Width of the third band of the optical superlattice 2.5 cos 2x + 5 cos 4x − 5 cos 8x

An atom on the infinite line has H = −d²/dx² + V with V = 2.5 cos 2x + 5 cos 4x − 5 cos 8x, of period π, in recoil units. Bound the width of band 3, counting the lowest as 1.

Bounds are rounded outwards (lower ones down, upper ones up). Percentages, and bounds on the width for this V, come from the printed numbers.

V is even, so by Floquet theory gap n lies between the levels aₙ and bₙ that grow out of cos nx and sin nx. Band 3 runs from max(a₂, b₂) to min(a₃, b₃), and bounding all four as below shows that these are a₂ and b₃. Subdividing the period proves V ≥ v = −10.1, against −12.5 from the amplitudes alone.

a₂ is the second level among 1, cos 2x, cos 4x, …, where
V × 1 = 2.5 cos 2x + 5 cos 4x − 5 cos 8x
V cos 2x = 1.25 + 2.5 cos 2x + 1.25 cos 4x − 2.5 cos 10x
V cos 4x = 2.5 + 1.25 cos 2x − 2.5 cos 4x + 1.25 cos 6x + 2.5 cos 8x − 2.5 cos 12x
Twice the mean of f(H − E)g, for f and g up to cos 4x, is the matrix

  [−2E, 2.5, 5]
  [2.5, 6.5 − E, 1.25]
  [5, 1.25, 13.5 − E]

At E = 6.44 its pivots in Gaussian elimination (exact in sign) are −12.9, 0.545 and −0.0419. As two are negative, min–max gives a₂ < 6.44. On the omitted waves H − E ≥ q² + v − E, where q ≥ 6 is the wave number. So the Schur complement is at least the matrix minus Σ uuᵀ/(q² + v − E), with u each wave's column of couplings. For the lower bound take E = 6.33:

omitted | u | denominator
cos 6x | (0, 0, 1.25) | 36 − 10.1 − 6.33 = 19.57
cos 8x | (−5, 0, 2.5) | 64 − 10.1 − 6.33 = 47.57
cos 10x | (0, −2.5, 0) | 100 − 10.1 − 6.33 = 83.57
cos 12x | (0, 0, −2.5) | 144 − 10.1 − 6.33 = 127.57

The entries that change are
(1, 1): −12.66 − 25/47.57 ≈ −13.18554
(1, 3): 5 + 12.5/47.57 ≈ 5.26277
(2, 2): 0.17 − 6.25/83.57 ≈ 0.09521
(3, 3): 7.17 − 1.5625/19.57 − 6.25/47.57 − 6.25/127.57 ≈ 6.90978

The pivots become −13.2, 0.569 and 0.134. As only one is negative, a₂ ≥ 6.33.

b₃ is the second level among sin x, sin 3x, sin 5x, …, where
V sin x = −1.25 sin x − 1.25 sin 3x + 2.5 sin 5x + 2.5 sin 7x − 2.5 sin 9x
V sin 3x = −1.25 sin x + 3.75 sin 5x + 2.5 sin 7x − 2.5 sin 11x
V sin 5x = 2.5 sin x + 3.75 sin 3x + 1.25 sin 7x + 2.5 sin 9x − 2.5 sin 13x
Up to sin 5x the matrix is

  [−0.25 − E, −1.25, 2.5]
  [−1.25, 9 − E, 3.75]
  [2.5, 3.75, 25 − E]

At E = 8.51 its pivots are −8.76, 0.668 and −0.0239. As two are negative, b₃ < 8.51. For the lower bound take E = 8.35:

omitted | u | denominator
sin 7x | (2.5, 2.5, 1.25) | 49 − 10.1 − 8.35 = 30.55
sin 9x | (−2.5, 0, 2.5) | 81 − 10.1 − 8.35 = 62.55
sin 11x | (0, −2.5, 0) | 121 − 10.1 − 8.35 = 102.55
sin 13x | (0, 0, −2.5) | 169 − 10.1 − 8.35 = 150.55

The entries that change are
(1, 1): −8.6 − 6.25/30.55 − 6.25/62.55 ≈ −8.90450
(1, 2): −1.25 − 6.25/30.55 ≈ −1.45458
(1, 3): 2.5 − 3.125/30.55 + 6.25/62.55 ≈ 2.49763
(2, 2): 0.65 − 6.25/30.55 − 6.25/102.55 ≈ 0.38447
(2, 3): 3.75 − 3.125/30.55 ≈ 3.64771
(3, 3): 16.65 − 1.5625/30.55 − 6.25/62.55 − 6.25/150.55 ≈ 16.45742

The pivots become −8.90, 0.622 and 0.286. As only one is negative, b₃ ≥ 8.35.

So 1.91 ≤ b₃ − a₂ ≤ 2.18. With other numbers of waves in each sector:

waves | a₂ | b₃ | uncertainty/width | time
2 | [5.1, 7.0] | [7.6, 9.2] | 172% | 7 ms
3 | [6.337, 6.438] | [8.35, 8.51] | 13% | 7 ms
4 | [6.341, 6.435] | [8.376, 8.440] | 7.8% | 2 ms
5 | [6.345, 6.416] | [8.376, 8.440] | 6.7% | 6 ms
6 | [6.3526, 6.3563] | [8.3821, 8.3839] | 0.27% | 2 ms
7 | [6.352889, 6.352925] | [8.38228, 8.38242] | 0.0087% | 6 ms
8 | [6.352889, 6.352917] | [8.382285, 8.382296] | 0.0019% | 2 ms
9 | [6.352890, 6.352904] | [8.3822857, 8.3822956] | 0.0012% | 8 ms
10 | [6.35289068, 6.35289113] | [8.38228603, 8.38228619] | 3.0×10⁻⁵% | 7 ms

The width therefore lies in [2.02939490, 2.02939551], about 41% of the free value 9 − 4. Against b₃ ≈ 8.3823, the upper bound from three waves, 8.5092, is 0.1269 too high and the lower one, 8.3595, is 0.0228 too low. Using the smallest denominator throughout would leave it 0.1597 too low. Aronszajn's projection of V − v on the same waves leaves it 0.0162 too low.

A band's Wannier function is centred on x = 0 if its two edges have the same parity, and on π/2 otherwise (Kohn, Zak). Certified with up to 24 waves, and rounded outwards:

band | bottom | top | centre
1 | a₀ ≥ −1.39 | b₁ ≤ −1.02 | π/2
2 | a₁ ≥ −0.07 | b₂ ≤ 0.65 | π/2
3 | a₂ ≥ 6.35 | b₃ ≤ 8.39 | π/2
4 | a₃ ≥ 10.56 | a₄ ≤ 14.55 | 0
5 | b₄ ≥ 18.27 | a₅ ≤ 25.16 | π/2

Changing one amplitude:

amplitude of cos 8x | width of band 3
5 | [2.91, 2.92]
0 | [2.58, 2.59]
−2.5 | [2.32, 2.33]
−5 | [2.02, 2.03]
−10 | [1.40, 1.41]
−15 | [0.865, 0.866]